The first electron miniband of a GaAs/AlGaAs superlattice with seven layers in 23.5 nm

At zero in-plane momentum, an electron's envelope u(z) has H = −(d/dz) p (d/dz) + V, with p = (38.1/m) meV nm² for a relative mass m. These model layers repeat without end:

layer | material | d (nm) | V (meV) | m
1 | Al0.4Ga0.6As | 1.5 | 330 | 0.1
2 | GaAs | 6 | 0 | 0.067
3 | Al0.1Ga0.9As | 2.5 | 85 | 0.075
4 | Al0.4Ga0.6As | 2 | 330 | 0.1
5 | GaAs | 5 | 0 | 0.067
6 | Al0.4Ga0.6As | 1.5 | 330 | 0.1
7 | GaAs | 5 | 0 | 0.067

Enclose miniband 1 for all Bloch vectors, in meV.

All bounds are rounded outwards (lower ones down, upper ones up). Widths, gaps and percentages come from the printed bounds.

A free (Neumann) cut lets u jump, so it can only lower the levels. A hard (Dirichlet) one forces u = 0, and can only raise them. Neither leaves any dependence on the Bloch vector. Cutting all seven interfaces leaves boxes with levels V + p(jπ/d)², from j = 0 if free and j = 1 if hard. Here p ≈ 381.0, 568.7, 508.0, 381.0, 568.7, 381.0, 568.7 and pπ²/d² ≈ 1671, 155.9, 802.2, 940.1, 224.5, 1671, 224.5. Rounded outwards, the free levels start 0, 0 and the hard ones 156, 225.

Cutting through the middles of layers 1, 4 and 6 leaves three wells.

between layers | lowest free levels ≥ | lowest hard levels ≤
1 and 4 | 43.9, 165.8 | 62.1, 232.5
4 and 6 | 60.7 | 111.3
6 and 1 | 56.7 | 117.8

Sorted, these put miniband 1 in [43.9, 62.1] and miniband 2 above 56.7, which doesn't separate them.

Each level is certified by a count. A layer's solution with end values u and w gives ⟨H − E⟩ = a(u² + w²) − 2buw, where q = √(|E − V|/p), a = pq cot qd and b = pq/sin qd (hyperbolic if E < V). Adding these forms gives an exact Schur complement, a cyclic matrix in which neighbouring interfaces couple by −b (the last by +b if u is antiperiodic). So the levels below E number Σ ⌊qd/π⌋, over layers with E > V, plus that matrix's negative pivots (Wittrick–Williams).

By Floquet theory the bottom of miniband 1 is the first periodic level. At E = 48.5, with p and q unrounded in the later columns:

layer | E − V | q | qd | a | b
1 | −281.5 | 0.8596 | 1.289 | 381.27 | 195.23
2 | 48.5 | 0.2920 | 1.752 | −30.47 | 168.84
3 | −36.5 | 0.2680 | 0.670 | 232.74 | 188.75
4 | −281.5 | 0.8596 | 1.719 | 349.23 | 121.28
5 | 48.5 | 0.2920 | 1.460 | 18.44 | 167.09
6 | −281.5 | 0.8596 | 1.289 | 381.27 | 195.23
7 | 48.5 | 0.2920 | 1.460 | 18.44 | 167.09

From the interface before layer 1, the diagonal is 399.71, 350.80, 202.27, 581.97, 367.67, 399.71, 399.71 and the corner entry −167.09. These rounded entries have pivots 400, 255, 90.7, 189, 290, 303, 2.3, of the same signs as the exact ones, so the count is 0 + 0 = 0 and the bottom is above 48.5.

The top of miniband 1 is the first antiperiodic level. At E = 49.8:

layer | E − V | q | qd | a | b
1 | −280.2 | 0.8576 | 1.286 | 380.74 | 195.46
2 | 49.8 | 0.2959 | 1.776 | −34.95 | 171.87
3 | −35.2 | 0.2632 | 0.658 | 231.72 | 189.24
4 | −280.2 | 0.8576 | 1.715 | 348.60 | 121.52
5 | 49.8 | 0.2959 | 1.480 | 15.38 | 168.98
6 | −280.2 | 0.8576 | 1.286 | 380.74 | 195.46
7 | 49.8 | 0.2959 | 1.480 | 15.38 | 168.98

From the interface before layer 1, the diagonal is 396.12, 345.79, 196.77, 580.32, 363.98, 396.12, 396.12 and the corner entry 168.98. These rounded entries have pivots 396, 249, 78.3, 123, 244, 279, −16.3, of the same signs as the exact ones, so the count is 0 + 1 = 1 and the top is below 49.8.

Bisecting on the same count gives the levels for each choice of cut:

cut at | bottom ≥ | top ≤ | excess over the last row's width | time
every interface | 0 | 156 | 1.3×10⁴% | –
every barrier | 43.9 | 62.1 | 1417% | 0.2 s
middle of layer 1 only | 44.8 | 59.5 | 1125% | 0.1 s on average
middle of layer 2 only | 43.4 | 67.4 | 1900% | –
middle of layer 3 only | 35.5 | 60.1 | 1950% | –
middle of layer 4 only | 48.19 | 50.52 | 94% | –
middle of layer 5 only | 48.48 | 49.72 | 3.3% | –
middle of layer 6 only | 48.14 | 50.20 | 72% | –
middle of layer 7 only | 47.20 | 52.12 | 310% | –
no cut | 48.52 | 49.72 | – | 70 ms

The free cut in layer 1 loses about 3.7 at the bottom. Adding γu² just after it and subtracting γu² just before it changes nothing in the uncut crystal, but makes the bound 47.12 at γ = 55, 48.52 at γ = 110 and 21.25 at γ = 220 meV nm. These γ are chosen from the uncut crystal's edge state, as about half, once and twice its p(du/dz)/u ≈ 109 there.

With no cut, the bottom is also at most 48.53 and the top at least 49.71, so the width lies in [1.18, 1.20]. Miniband 2 starts in [68.29, 68.30], so the gap above lies in [18.57, 18.59].